Enclosing the natural occupation numbers of triplet SbH

SbH has a bond of 1.72 Å, with z pointing from Sb to H. Ĥ is the Coulomb Hamiltonian of 6 electrons (18 more are frozen) in 10 orbitals: 4σ² 5σ² 3π² of Hartree–Fock (ROHF) in def2-TZVP (whose core potential replaces a further 28 electrons, not counted in the labels), and the 6 virtual combinations with the largest summed exchange integrals with them. Its rounded integrals define a finite-basis problem, not the continuum one. Energies are in mEh, with totals counted from E(ROHF) = −239.831 Eh. The spin-averaged Fock levels are 4σ −677, 5σ −410, 3π −145, 6σ 572, 2δ 783, 4π 789 and 7σ 1085. Percentages are uncertified weights of vectors in excitations i → a of the ROHF determinant (only the largest are listed).

ψ is the lowest of 1746 ³A₂ states (in C₂v), and n₁ ≥ … ≥ n₁₀ are the eigenvalues of its spin-summed one-electron density matrix. Given sharp floors L under its energy and β under the next level, bound them from the energies E and occupations of trial states φ: configuration interaction truncated by excitation rank. Bounds are rounded outwards. Widths are taken from the printed bounds; other table entries, intermediate steps and diagnostics use unrounded values.

As an exception, sums of occupations come from their rounded bounds. The margin (±) from Weyl's inequality is rounded up.

The second ³A₂ level (88% 5σ → 6σ), rounded down, is β = 537. A verified Cholesky factorization of Ĥ − β plus a rank-one term proves that only ψ lies below it (this step needs the whole matrix, and is not timed below). A converged Temple bound gives L ≈ −51.2102. By Eckart, the angle between φ and ψ has sin²θ ≤ (E − L)/(β − L). Half of any orbital's occupation is a probability, sin²α, and no measurement separates two states by more than their angle, so α moves by at most θ. By min–max this holds for each n_k.

CISD lies 1.1044 above L, so θ ≤ arcsin √(1.1044/588.210) ≈ 0.04335. Its n₅ = 0.0197 has α = 0.0993, so ψ's lies between 2 sin²(0.0993 − θ) and 2 sin²(0.0993 + θ), in [0.006, 0.041]. Its n₂ = 1.9741 has α = 1.4567, so ψ's lies between 2 sin²(1.4567 − θ) and 2 sin²(1.4567 + θ), in [1.950, 1.991]. Weyl's inequality with the trace distance gives only n₅ = 0.0197 ± 0.0867, which does not even prove it positive. The last column divides by the uncertified true n₅ = 0.0209.
φ | dimension | ms to find φ | E − L | θ ≤ | true θ (uncertified) | n₂ of φ | of ψ | n₅ of φ | of ψ | width/n₅
ROHF | 1 | <0.1 | 51.2 | 0.300 | 0.18 | 2 | [1.825, 2] | 0 | [0, 0.175] | 8.4
CIS | 21 | 0.2 | 41.3 | 0.269 | 0.16 | 1.9915 | [1.786, 2] | 0.0054 | [0, 0.198] | 9.5
CISD | 162 | 1 | 1.10 | 0.0434 | 0.020 | 1.9741 | [1.950, 1.991] | 0.0197 | [0.006, 0.041] | 1.7
CISDT | 654 | 28 | 0.346 | 0.0243 | 0.010 | 1.9730 | [1.960, 1.984] | 0.0205 | [0.011, 0.032] | 1.0
CISDTQ | 1350 | 220 | 0.00211 | 0.00190 | 0.00068 | 1.9725 | [1.9715, 1.9734] | 0.0209 | [0.0201, 0.0217] | 0.077
CISDTQ5 | 1698 | 450 | 0.000150 | 0.000506 | 0.00016 | 1.9725 | [1.97224, 1.97272] | 0.0209 | [0.02068, 0.02110] | 0.020

With CISDTQ5's θ ≤ 0.000506:
occupation | φ's natural orbital | in φ | α | in ψ
n₁ | 97% 4σ | 1.98087 | 1.47285 | [1.98067, 1.98107]
n₂ | 97% 5σ | 1.97248 | 1.45322 | [1.97224, 1.97272]
n₃, n₄ | 100% 3π | 0.99800 | 0.78440 | [0.9969, 0.9991]
n₅ | 95% 6σ | 0.02089 | 0.10238 | [0.02068, 0.02110]
n₆, n₇ | 100% 2δ | 0.00718 | 0.05996 | [0.00706, 0.00731]
n₈, n₉ | 100% 4π | 0.00565 | 0.05316 | [0.00553, 0.00576]
n₁₀ | 95% 7σ | 0.00411 | 0.04536 | [0.00402, 0.00421]

The weak occupations, from n₅ on, add up to [0.0498, 0.0515], while 6 less the others gives [0.0480, 0.0533]. Between 0.02 and 1.98, a common rule for choosing active orbitals, lie n₂ to n₅, and provably no others. Lowering L by 0.1 would widen n₅ to [0.015, 0.027], by 1 to [0.007, 0.041] and by 10 to [0, 0.106].

Varying Sb–H, with new orbitals, CISDTQ5 gives:
Sb–H | E − L | β − L | θ ≤ | n₂ of φ | of ψ | n₅ of φ | of ψ
1.50 Å | 0.000100 | 738 | 0.000369 | 1.9775 (5σ) | [1.97739, 1.97771] | 0.0147 (6σ) | [0.01453, 0.01479]
1.72 Å | 0.000150 | 588 | 0.000506 | 1.9725 (5σ) | [1.97224, 1.97272] | 0.0209 (6σ) | [0.02068, 0.02110]
2.00 Å | 0.000238 | 432 | 0.000743 | 1.9623 (5σ) | [1.96188, 1.96270] | 0.0334 (6σ) | [0.03300, 0.03377]
2.30 Å | 0.000345 | 317 | 0.00105 | 1.9456 (5σ) | [1.9449, 1.9463] | 0.0524 (6σ) | [0.0516, 0.0531]
2.80 Å | 0.000502 | 209 | 0.00155 | 1.9065 (5σ) | [1.9052, 1.9079] | 0.0938 (6σ) | [0.0924, 0.0952]

So n₅ rises at each step from 1.50 Å to 2.80 Å.